A sum of squares for the Majorana–Hubbard model on a tree of eight sites

The γᵢ are Hermitian, with γᵢγⱼ + γⱼγᵢ = 2δᵢⱼ, and act on 16 states, of both fermion parities. A string is a Hermitian product such as iγ₁γ₂, and squares to 1. Enclose the lowest eigenvalue E₀ of
  (a) H = 3iγ₁γ₂ + 3iγ₂γ₃ + 3iγ₃γ₄ + iγ₄γ₅ + 3iγ₄γ₆ + 3iγ₆γ₇ + 3iγ₇γ₈ + 2γ₄γ₅γ₆γ₇
  (b) H = −iγ₁γ₂ + iγ₂γ₃ + iγ₃γ₄ + iγ₄γ₅ + iγ₄γ₆ + iγ₆γ₇ − iγ₇γ₈ − γ₄γ₅γ₆γ₇

Bounds are rounded outwards (lower ones down, upper ones up). Unless stated otherwise, percentages come from the rounded numbers as printed.

(a) Giving each term its own lowest eigenvalue, E₀ ≥ −21. The aim is to write the energy as a constant plus squares A†A, whose means cannot be negative. Take
  A₁ = 3 + 2iγ₆γ₇ + 2iγ₇γ₈ + γ₄γ₅γ₆γ₇ + γ₄γ₇
    A₁†A₁ = 19 + 12iγ₆γ₇ + 12iγ₇γ₈ + 6γ₄γ₅γ₆γ₇ − 4iγ₄γ₅ + 4iγ₄γ₆ − 4iγ₄γ₈
  A₂ = 3 + 2iγ₁γ₂ + 2iγ₂γ₃ − γ₂γ₄
    A₂†A₂ = 18 + 12iγ₁γ₂ + 12iγ₂γ₃ − 4iγ₁γ₄ + 4iγ₃γ₄
  A₃ = 4γ₄ − iγ₁ − 2iγ₃ + 2iγ₅ + 2iγ₆ + iγ₈
    A₃†A₃ = 30 + 8iγ₁γ₄ + 16iγ₃γ₄ + 16iγ₄γ₅ + 16iγ₄γ₆ + 8iγ₄γ₈
Let W = 2A₁†A₁ + 2A₂†A₂ + A₃†A₃, and compare it with the energy term by term:
operator | coefficient in W | in 8H
iγ₁γ₂ | 2·12 = 24 | 24
iγ₂γ₃ | 2·12 = 24 | 24
iγ₃γ₄ | 2·4 + 16 = 24 | 24
iγ₄γ₅ | 2·(−4) + 16 = 8 | 8
iγ₄γ₆ | 2·4 + 16 = 24 | 24
iγ₆γ₇ | 2·12 = 24 | 24
iγ₇γ₈ | 2·12 = 24 | 24
γ₄γ₅γ₆γ₇ | 2·6 = 12 | 16
iγ₄γ₈ | 2·(−4) + 8 = 0 | 0
iγ₁γ₄ | 2·(−4) + 8 = 0 | 0
1 | 2·19 + 2·18 + 30 = 104 | 0
So 8H = W − 104 + 4γ₄γ₅γ₆γ₇. As ⟨W⟩ ≥ 0 and no string's mean exceeds 1 in size, E₀ ≥ (−104 − 4)/8 = −27/2 = −13.5.

For an upper bound, start from the uniform mixture with iγ₂γ₃ = iγ₄γ₆ = −1, iγ₅γ₇ = 1. With c = cos θ and s = sin θ, U = exp(iθG/2) has U†PU = cP + i·sPG if P anticommutes with G. Apply U in turn for
  G = iγ₄γ₇, c₁ = 3/5, s₁ = −4/5
  G = iγ₁γ₃, c₂ = 21/29, s₂ = 20/29
  G = γ₄γ₅γ₆γ₈, c₃ = 4/5, s₃ = −3/5
  G = γ₃γ₅γ₆γ₇, c₄ = 24/25, s₄ = 7/25
Only products of the fixed strings have nonzero means in the starting state, so ⟨iγ₁γ₂⟩ = −s₂ = −20/29, ⟨iγ₂γ₃⟩ = −c₂c₄ = −504/725, ⟨iγ₃γ₄⟩ = −c₃s₄ = −28/125, ⟨iγ₄γ₅⟩ = s₁c₄ = −96/125, ⟨iγ₄γ₆⟩ = −c₁c₄ = −72/125, ⟨iγ₆γ₇⟩ = s₁c₃ = −16/25, ⟨iγ₇γ₈⟩ = s₃c₄ = −72/125, ⟨γ₄γ₅γ₆γ₇⟩ = −c₃c₄ = −96/125. This gives ⟨H⟩ = 3·(−20/29) + 3·(−504/725) + 3·(−28/125) − 96/125 + 3·(−72/125) + 3·(−16/25) + 3·(−72/125) + 2·(−96/125) ≤ −12.5064.

Hence −13.5 ≤ E₀ ≤ −12.5064, a gap of 7.9% of the trial energy's depth below the spectrum's mean (at 0). Numerically (uncertified) E₀ ≈ −13.1240, so the upper bound has 62% of the slack. Of the unrounded lower bound's slack in the ground state, in shares rounded to add up, the squares in turn hold 21%, 12%, 17%, and the leftover terms 50%.

(b) Term by term, E₀ ≥ −8. Take
  A₁ = 6 + 6iγ₄γ₅ + 3iγ₆γ₇ − 12γ₄γ₅γ₆γ₇ − 2γ₆γ₈ + 8iγ₄γ₅γ₆γ₈
    A₁†A₁ = 293 + 112iγ₄γ₅ + 180iγ₆γ₇ − 180γ₄γ₅γ₆γ₇ − 180iγ₇γ₈
  A₂ = 11 + 8iγ₃γ₄ + 3iγ₄γ₅ + 8iγ₄γ₆ + 3γ₂γ₄
    A₂†A₂ = 267 + 176iγ₃γ₄ + 66iγ₄γ₅ + 176iγ₄γ₆ + 48iγ₂γ₃ − 18iγ₂γ₅ − 48iγ₂γ₆
  A₃ = 11γ₂ + 8iγ₁ + 6iγ₃ + iγ₅ + 2iγ₆
    A₃†A₃ = 226 − 176iγ₁γ₂ + 132iγ₂γ₃ + 22iγ₂γ₅ + 44iγ₂γ₆
Let W = A₁†A₁ + A₂†A₂ + A₃†A₃:
operator | in W | in 180H
iγ₁γ₂ | −176 | −180
iγ₂γ₃ | 48 + 132 = 180 | 180
iγ₃γ₄ | 176 | 180
iγ₄γ₅ | 112 + 66 = 178 | 180
iγ₄γ₆ | 176 | 180
iγ₆γ₇ | 180 | 180
iγ₇γ₈ | −180 | −180
γ₄γ₅γ₆γ₇ | −180 | −180
iγ₂γ₅ | −18 + 22 = 4 | 0
iγ₂γ₆ | −48 + 44 = −4 | 0
1 | 293 + 267 + 226 = 786 | 0
So 180H = W − 786 − 4iγ₁γ₂ + 4iγ₃γ₄ + 2iγ₄γ₅ + 4iγ₄γ₆ − 4iγ₂γ₅ + 4iγ₂γ₆. Thus E₀ ≥ (−786 − 4 − 4 − 2 − 4 − 4 − 4)/180 = −202/45 ≥ −4.4889.

For an upper bound, start from the uniform mixture with iγ₁γ₂ = iγ₇γ₈ = 1, iγ₄γ₆ = −1. Apply U in turn for
  G = iγ₁γ₃, c₁ = 21/29, s₁ = 20/29
  G = γ₄γ₅γ₆γ₈, c₂ = 21/29, s₂ = 20/29
  G = iγ₃γ₆, c₃ = 12/13, s₃ = 5/13
  G = iγ₆γ₈, c₄ = 24/25, s₄ = −7/25
Then ⟨iγ₁γ₂⟩ = c₁ = 21/29, ⟨iγ₂γ₃⟩ = −s₁c₃ = −240/377, ⟨iγ₃γ₄⟩ = −s₃ = −5/13, ⟨iγ₄γ₅⟩ = 0, ⟨iγ₄γ₆⟩ = −c₃c₄ = −288/325, ⟨iγ₆γ₇⟩ = c₂s₄ = −147/725, ⟨iγ₇γ₈⟩ = c₂c₄ = 504/725, ⟨γ₄γ₅γ₆γ₇⟩ = s₂c₃c₄ = 1152/1885. This gives ⟨H⟩ = −21/29 − 240/377 − 5/13 − 288/325 − 147/725 − 504/725 − 1152/1885 = −1561/377 ≤ −4.1405.

Hence −4.4889 ≤ E₀ ≤ −4.1405, a gap of 8.4% of the trial energy's depth below the spectrum's mean (at 0). Numerically E₀ ≈ −4.3021, so the lower bound has 54% of the slack. The squares hold 30%, 26%, 6%, and the leftover terms 38%.